Weighted clusters for the spin-1/2 Heisenberg model on a bond-depleted simple cubic lattice, J = (1, 1, 0.5, 0.5)

Spins 1/2 sit on an infinite simple cubic lattice with 1/3 of its bonds removed. Its 3D cell has four sites (A1, A2, B1, B2), and A2(1,0,0) is A2 shifted by (1,0,0) cells. Each cell's eight bonds form four symmetry classes:
class 1, J₁ = 1: A1–A2, A1–A2(1,0,0) (making chains)
class 2, J₂ = 1: A1–A2(0,1,0), A1–A2(1,1,0) (making chains)
class 3, J₃ = 0.5: B1–B2, B1–B2(1,0,0) (making chains)
class 4, J₄ = 0.5: A1–B1, A2–B2(0,−1,1) (making dimers)
H = Σ J Sᵢ·Sⱼ counts each bond once, with ħ = 1. Bound the ground-state energy per site, e.

Bounds are rounded outwards (lower ones down, upper ones up). Unless stated otherwise, gaps and percentages come from the printed numbers.

Let c₁, c₂, c₃, c₄ be the means of ⟨S·S⟩ over each class. Then e = 0.5 c₁ + 0.5 c₂ + 0.25 c₃ + 0.25 c₄. Adding angular momenta shows 2c₃ + c₄ ≥ −5/4 on a three-arm star (B1, A1, B2, B2(1,0,0)), 2c₁ + 2c₂ ≥ −3/2 on a four-arm star (A1, A2, A2(1,0,0), A2(0,1,0), A2(1,1,0)) and 2c₁ + 2c₂ + c₄ ≥ −7/4 on a five-arm star (A1, A2, B1, A2(1,0,0), A2(0,1,0), A2(1,1,0)). Multiplying by 0.125, 0.125 and 0.125 and summing gives e ≥ −0.5625.

Any state bounds e from above. These repeat a unit along the given cell vectors, perhaps with commuting or disjoint gates on top, so that interval arithmetic can evaluate them on the infinite lattice.
optimized unit | repeated by | e ≤
four unentangled spins | (1,0,0) (0,1,0) (0,0,1) | −0.375 + 10⁻⁶
four spins with 8 commuting gates exp(−iθSᶻSᶻ), one a bond, in local axes | (1,0,0) (0,1,0) (0,0,1) | −0.4726
one 16-site and one 8-site cluster | (2,−1,0) (1,1,1) (1,1,−1) | −0.4511
one 16-site and one 8-site cluster joined by five 4-site and one 3-site gate | (2,−1,0) (1,1,1) (1,1,−1) | −0.4759

For Anderson's cluster bound, spread one cell's total couplings, 2 for c₁, 2 for c₂, 1 for c₃ and 1 for c₄, over the matching terms in a cluster, to make an operator W. Averaged over its symmetry copies, ⟨W⟩ = 4e in the ground state, so e ≥ λ/4 for its lowest eigenvalue λ. The weights can be tuned, and other terms added with weights that cancel over equivalent places, since neither changes that average. These are four of 34 clusters tried with tuned weights, each the best trade-off of bound and simplicity in its size range, except IV, picked as a weaker contrast:
I, A1 with its five neighbours and three further sites: A1, B1, A2, A2(1,0,0), A1(0,−1,0), A2(0,1,0), A2(1,1,0), B2, B2(1,0,0)
II, B1 with its three neighbours and seven further sites: B1, A1, A2(0,1,0), A2(1,1,0), A1(0,1,0), B2, B2(1,0,0), A2, A2(1,0,0), B1(1,0,0), B1(−1,0,0)
III, B1 with its three neighbours and nine further sites: B1, A1, A2, A2(1,0,0), A1(0,−1,0), B2, B2(1,0,0), A2(0,1,−1), A2(1,1,−1), A2(0,1,0), A2(1,1,0), B1(1,0,0), B1(−1,0,0)
IV, a class-4 bond with its six neighbours and five further sites: A1, B1, A2, A2(1,0,0), A1(0,−1,0), A2(0,1,0), A2(1,1,0), B2, B2(1,0,0), A1(1,0,0), A1(−1,0,0), A2(0,1,−1), A2(1,1,−1)

The table has certified lower bounds on e, with the number of free weights in brackets. The gap is from a row's best bound to the best trial state's energy, relative to that energy's magnitude, 0.4759.
cluster | sites | bonds by class | equal weights | tuned weights | added pair terms | added four-site terms | gap | seconds
I | 9 | 2+4+2+1 | −0.5752 | −0.5444 (1) | −0.5438 (3) | none free | 14% | 0.1
II | 11 | 4+2+4+1 | −0.5795 | −0.5344 (2) | −0.5326 (7) | −0.5326 (13) | 12% | 0.5
III | 13 | 2+4+4+3 | −0.5901 | −0.5321 (3) | −0.5281 (12) | not run | 11% | 2
IV | 13 | 4+6+2+3 | −0.6164 | −0.5410 (4) | −0.5300 (13) | not run | 11% | 2
On III, tuned weights close 51% of the gap from −0.5901 and added pair terms 3.5%.

Number the sites of III from 1 to 13. Each row's terms share its weight evenly.
for | terms | equal weight | mean in a ground state of that W | tuned weight
c₁ | 2–3, 2–4 | 2 | −0.436 | 2
c₂ | 2–10, 2–11 | 1 | −0.255 | 1.95
c₂ | 3–5, 4–5 | 1 | −0.483 | 0.05
c₃ | 1–6, 1–7 | 0.5 | −0.293 | 0.75
c₃ | 6–13, 7–12 | 0.5 | −0.382 | 0.25
c₄ | 1–2 | 1/3 | −0.177 | 0.87
c₄ | 6–8, 7–9 | 2/3 | −0.531 | 0.13
Equal weights let c₂ be −0.483 on 3–5 but −0.255 on the equivalent 2–10. Tuning gives these two terms the weights 0.025 and 0.98, and both means become −0.359 in a mixture of the tuned W's lowest states. For total Sᶻ = 1/2, 3/2, 5/2, 7/2, 9/2, W's lowest levels are −2.1280, −2.1280, −2.1280, −2.1003, −1.8733, and no other sector goes below the least of them. With these rounded weights, interval Cholesky factorization proves W ≥ −2.1281, so e ≥ −0.5321.

That optimum still tells apart operators that the lattice makes equivalent. Added terms equalize the sets (a), (b) and (c) in turn, each the best of up to four tried, using five of the nine further free weights.
set | added terms | mean just before its turn | weight
(a) | S·S on 1–8, 1–9 | 0.188 | −0.19
(a) | S·S on 2–6, 2–7 | 0.182 | 0.05
(a) | S·S on 8–13, 9–12 | 0.238 | 0.14
(b) | S·S on 3–4 | 0.250 | 0.54
(b) | S·S on 8–9 | 0.241 | −1.02
(b) | S·S on 10–11 | 0.250 | 0.48
(c) | S·S on 2–12, 2–13 | −0.159 | 0.2
(c) | S·S on 6–9, 7–8 | −0.208 | −0.2
The seven earlier weights are now 2, 1.93, 0.07, 0.75, 0.25, 0.74, 0.26. With this rounding, W ≥ −2.1140, so e ≥ −0.5285, a gain of 0.0036. With unrounded weights, the three steps bring 40%, 27% and 32% of the gain (99% in all, owing to rounding). The table's −0.5281 comes from a separate certificate, with all twelve free weights tuned to seven decimals.

The best lower bound is the table's entry for III with added pair terms, whose certificate isn't printed. So −0.5281 ≤ e ≤ −0.4759, which is 0.1009 to 0.1531 below the unentangled state's −0.375. Quantum Monte Carlo on 1536 sites at temperature 1/40 gives an uncertified −0.4866 ± 0.0001, 80% of the way from the lower bound to the upper.
uncertified mean | optimum of cluster III | best trial state | difference × coefficient in e
c₁ | −0.3648 | −0.3278 | 0.0185
c₂ | −0.3613 | −0.3175 | 0.0219
c₃ | −0.4188 | −0.4047 | 0.0035
c₄ | −0.2413 | −0.2085 | 0.0082
The last column adds up to 0.0521, which differs from cluster III's gap of 0.0522 owing to rounding.

Retuning cluster III, without added terms, at other values of J₃ gives these bounds, beside its uncertified means:
J₃ | e ≥ | c₁ | c₂ | c₃ | c₄
−0.1 | −0.4490 | −0.35 | −0.35 | 0.23 | −0.35
0.1 | −0.4539 | −0.35 | −0.35 | −0.35 | −0.33
0.3 | −0.4913 | −0.36 | −0.36 | −0.39 | −0.30
0.7 | −0.5747 | −0.37 | −0.36 | −0.43 | −0.24
0.9 | −0.6184 | −0.37 | −0.36 | −0.44 | −0.22
1.3 | −0.7079 | −0.37 | −0.36 | −0.45 | −0.19
Used as a trial state at another J₃, the original ground state has energy e + (0.5 c₃)(J₃ − 0.5), which can't be below that row's bound. Since e ≤ −0.4759, J₃ = 1.3 gives c₃ ≥ (−0.7079 + 0.4759)/0.4 ≥ −0.580 and J₃ = 0.1 gives c₃ ≤ (−0.4539 + 0.4759)/(−0.2) ≤ −0.110.